Stability against breakup of ⁷Li μ⁻ e⁻ e⁻

Four point charges move in continuous three-dimensional space, with H = Σ pᵢ²/2mᵢ + Σᵢ<ⱼ qᵢqⱼ/rᵢⱼ and ħ = 1. Particles 1 to 4 are ⁷Li, μ⁻, e⁻, e⁻, with charges +3, −1, −1, −1 and masses 12786, 206.77, 1, 1 in electron masses, so that energies are in hartree. Only Coulomb forces act, and nothing decays. E is the bottom of the spectrum, at zero total momentum, with identical particles symmetric in space. Labels such as 12 name groups of particles. Is there a bound state, and by how much?

All bounds are rounded outwards (lower ones down, upper ones up). Percentages come from the printed numbers and, except the first trial function's, are rounded down.

By the HVZ theorem the continuum starts at the lowest breakup into two fragments. A trial energy proves binding only against lower bounds on those. A fragment with no attraction counts as 0, and a pair with attraction −g/r and ν = 1/mᵢ + 1/mⱼ has −g²/(2ν). Triples are bounded below by a verified local energy (Barta) or by their pairs. Upper bounds come from Gaussians or from their own breakups. Rounded outwards:
12 (⁷Li μ⁻): g = 3, ν = 1/12786 + 1/206.77, energy [−915.66, −915.65]
13 (⁷Li e⁻), 14: g = 3, ν = 1/12786 + 1, energy [−4.50, −4.49]
123 (⁷Li μ⁻ e⁻), 124: [−919.37, −917.65], at least 0.21% below its pair 12
134 (⁷Li e⁻ e⁻): [−7.30, −7.27], at least 61% below its pair 13

The breakups, up to symmetry, are:
fragments | their charges | energy
123 + 4 | +1, −1 | [−919.37, −917.65]
12 + 34 | +2, −2 | [−915.66, −915.65]
134 + 2 | +1, −1 | [−7.30, −7.27]
13 + 24 | +2, −2 | [−4.50, −4.49]
234 + 1 | −3, +3 | 0
The lowest is 123 + 4. If the lowest breakup has oppositely charged fragments, their 1/r tail binds them. Here every breakup is of that type. So the system is bound whatever a trial function gives.

A first trial function is exp(−Σ aᵢⱼrᵢⱼ²), with a₁₂ = 110000, a₁₃ = a₁₄ = 0.77 and the rest zero. Its kinetic energy is (3/2)Σaν ≈ (3/2)(110000 × 0.004915 + 2 × 0.77 × 1.000) ≈ 813. Each ⟨1/r⟩ is √(8/(πΩ)), where Ω is the pair's resistance in a network of conductances aᵢⱼ: Ω₁₂ = 9.091×10⁻⁶, Ω₁₃ = Ω₁₄ = 1.299, Ω₂₃ = Ω₂₄ = 1.299, Ω₃₄ = 2.597. The potential energy is −3 × 529.3 − 6 × 1.400 + 2 × 1.400 + 0.9902 ≈ −1593. The total, about −780, is 15% short of −919.37.

Sums of such Gaussians, symmetrized and with every aᵢⱼ locally optimized as a random search adds terms, under a growing cap on their widths, give in ball arithmetic the upper bounds U. Margins are relative, and rounded down.
Gaussians | U | margin below −919.37 | below −917.65 (no proof) | seconds
1 | −779 | −15.3% | −15.2% | 0.05
3 | −912 | −0.802% | −0.616% | 0.2
8 | −918 | −0.150% | 0.0381% | 0.7
20 | −918.51 | −0.0936% | 0.0937% | 2.2
60 | −918.55 | −0.0892% | 0.0980% | 5.5
200 | −918.56 | −0.0882% | 0.0991% | 18
With one Gaussian, this search's gain over the function above is lost in the rounding.

The system is bound, as argued above. But U doesn't get below −919.37, so no least binding energy is proved. A separate splitting of H into triples gives E ≥ −920.4, so the binding energy is at most 2.75.

In the last trial state (⟨1/r⟩ is rounded so as to raise the energy, and ⟨r⟩ is uncertified):
pairs | qᵢqⱼ | ⟨1/r⟩ | ⟨r⟩ | ⟨r⟩ of the pair alone
12 | −3 | 610.43 | 0.00246 | 0.00246
13, 14 | −3 | 1.6882 | 0.929 | 0.500
23, 24 | +1 | 1.6883 | 0.929 | –
34 | +1 | 0.94583 | 1.42 | –